The third gap of the optical superlattice 2 cos 2x − 1.5 cos 6x − 2.5 cos 8x

An atom on the infinite line has H = −d²/dx² + V with V = 2 cos 2x − 1.5 cos 6x − 2.5 cos 8x, of period π, in recoil units. Bound the gap between bands 3 and 4.

Bounds are rounded outwards (lower ones down, upper ones up). Percentages, and bounds on the gap for this V, come from the printed numbers.

V is even, so by Floquet theory gap n lies between the levels aₙ and bₙ that grow out of cos nx and sin nx. Here they are a₃ and b₃, of antiperiod π. Subdividing the period proves V ≥ v = −3.02, against −6 from the amplitudes alone.

a₃ is the second level among cos x, cos 3x, cos 5x, …, where
V cos x = cos x + cos 3x − 0.75 cos 5x − 2 cos 7x − 1.25 cos 9x
V cos 3x = cos x − 0.75 cos 3x − 0.25 cos 5x − 0.75 cos 9x − 1.25 cos 11x
V cos 5x = −0.75 cos x − 0.25 cos 3x + cos 7x − 0.75 cos 11x − 1.25 cos 13x
Twice the mean of f(H − E)g, for f and g up to cos 5x, is the matrix

  [2 − E, 1, −0.75]
  [1, 8.25 − E, −0.25]
  [−0.75, −0.25, 25 − E]

At E = 8.399 its pivots in Gaussian elimination (exact in sign) are −6.40, 0.00727 and −1.85. As two are negative, min–max gives a₃ < 8.399. On the omitted waves H − E ≥ q² + v − E, where q ≥ 7 is the wave number. So the Schur complement is at least the matrix minus Σ uuᵀ/(q² + v − E), with u each wave's column of couplings. For the lower bound take E = 8.369:

omitted | u | denominator
cos 7x | (−2, 0, 1) | 49 − 3.02 − 8.369 = 37.611
cos 9x | (−1.25, −0.75, 0) | 81 − 3.02 − 8.369 = 69.611
cos 11x | (0, −1.25, −0.75) | 121 − 3.02 − 8.369 = 109.611
cos 13x | (0, 0, −1.25) | 169 − 3.02 − 8.369 = 157.611

The entries that change are
(1, 1): −6.369 − 4/37.611 − 1.5625/69.611 ≈ −6.4977980
(1, 2): 1 − 0.9375/69.611 ≈ 0.9865323
(1, 3): −0.75 + 2/37.611 ≈ −0.6968241
(2, 2): −0.119 − 0.5625/69.611 − 1.5625/109.611 ≈ −0.1413356
(2, 3): −0.25 − 0.9375/109.611 ≈ −0.2585530
(3, 3): 16.631 − 1/37.611 − 0.5625/109.611 − 1.5625/157.611 ≈ 16.5893666

The pivots become −6.50, 0.00845 and 0.945. As only one is negative, a₃ ≥ 8.369.

b₃ is the second level among sin x, sin 3x, sin 5x, …, where
V sin x = −sin x + sin 3x + 0.75 sin 5x + 0.5 sin 7x − 1.25 sin 9x
V sin 3x = sin x + 0.75 sin 3x + 2.25 sin 5x − 0.75 sin 9x − 1.25 sin 11x
V sin 5x = 0.75 sin x + 2.25 sin 3x + sin 7x − 0.75 sin 11x − 1.25 sin 13x
Up to sin 5x the matrix is

  [−E, 1, 0.75]
  [1, 9.75 − E, 2.25]
  [0.75, 2.25, 25 − E]

At E = 9.507 its pivots are −9.51, 0.348 and −0.0249. As two are negative, b₃ < 9.507. For the lower bound take E = 9.483:

omitted | u | denominator
sin 7x | (0.5, 0, 1) | 49 − 3.02 − 9.483 = 36.497
sin 9x | (−1.25, −0.75, 0) | 81 − 3.02 − 9.483 = 68.497
sin 11x | (0, −1.25, −0.75) | 121 − 3.02 − 9.483 = 108.497
sin 13x | (0, 0, −1.25) | 169 − 3.02 − 9.483 = 156.497

The entries that change are
(1, 1): −9.483 − 0.25/36.497 − 1.5625/68.497 ≈ −9.5126611
(1, 2): 1 − 0.9375/68.497 ≈ 0.9863133
(1, 3): 0.75 − 0.5/36.497 ≈ 0.7363002
(2, 2): 0.267 − 0.5625/68.497 − 1.5625/108.497 ≈ 0.2443866
(2, 3): 2.25 − 0.9375/108.497 ≈ 2.2413592
(3, 3): 15.517 − 1/36.497 − 0.5625/108.497 − 1.5625/156.497 ≈ 15.4744318

The pivots become −9.51, 0.347 and 0.0353. As only one is negative, b₃ ≥ 9.483.

So 1.084 ≤ b₃ − a₃ ≤ 1.138. With other numbers of waves in each sector:

waves | a₃ | b₃ | uncertainty/gap | time
2 | [8.367, 8.407] | [9.40, 9.86] | 45% | 3 ms
3 | [8.369, 8.399] | [9.483, 9.507] | 4.8% | 2 ms
4 | [8.369, 8.397] | [9.483, 9.507] | 4.7% | 2 ms
5 | [8.370, 8.385] | [9.484, 9.497] | 2.5% | 2 ms
6 | [8.3709569, 8.3709638] | [9.48481, 9.48506] | 0.023% | 2 ms
7 | [8.3709569, 8.3709610] | [9.4848235, 9.4848265] | 0.00064% | 2 ms

The gap therefore lies in [1.1138625, 1.1138696].

Perturbatively, a₃ − b₃ is about twice the amplitude for scattering from wave number −3 to 3. Keeping only forward steps:
−3 → −1 → 1 → 3: 1×1×1/(8×8) ≈ 0.0156
−3 → 3: −0.75
Twice their sum is about −1.47, which is 1.32 times the true value.

Changing one amplitude:

amplitude of cos 8x | a₃ − b₃
2.5 | [−1.71, −1.70]
0 | [−1.42, −1.41]
−1.25 | [−1.27, −1.26]
−2.5 | [−1.12, −1.11]
−5 | [−0.821, −0.820]
−7.5 | [−0.554, −0.553]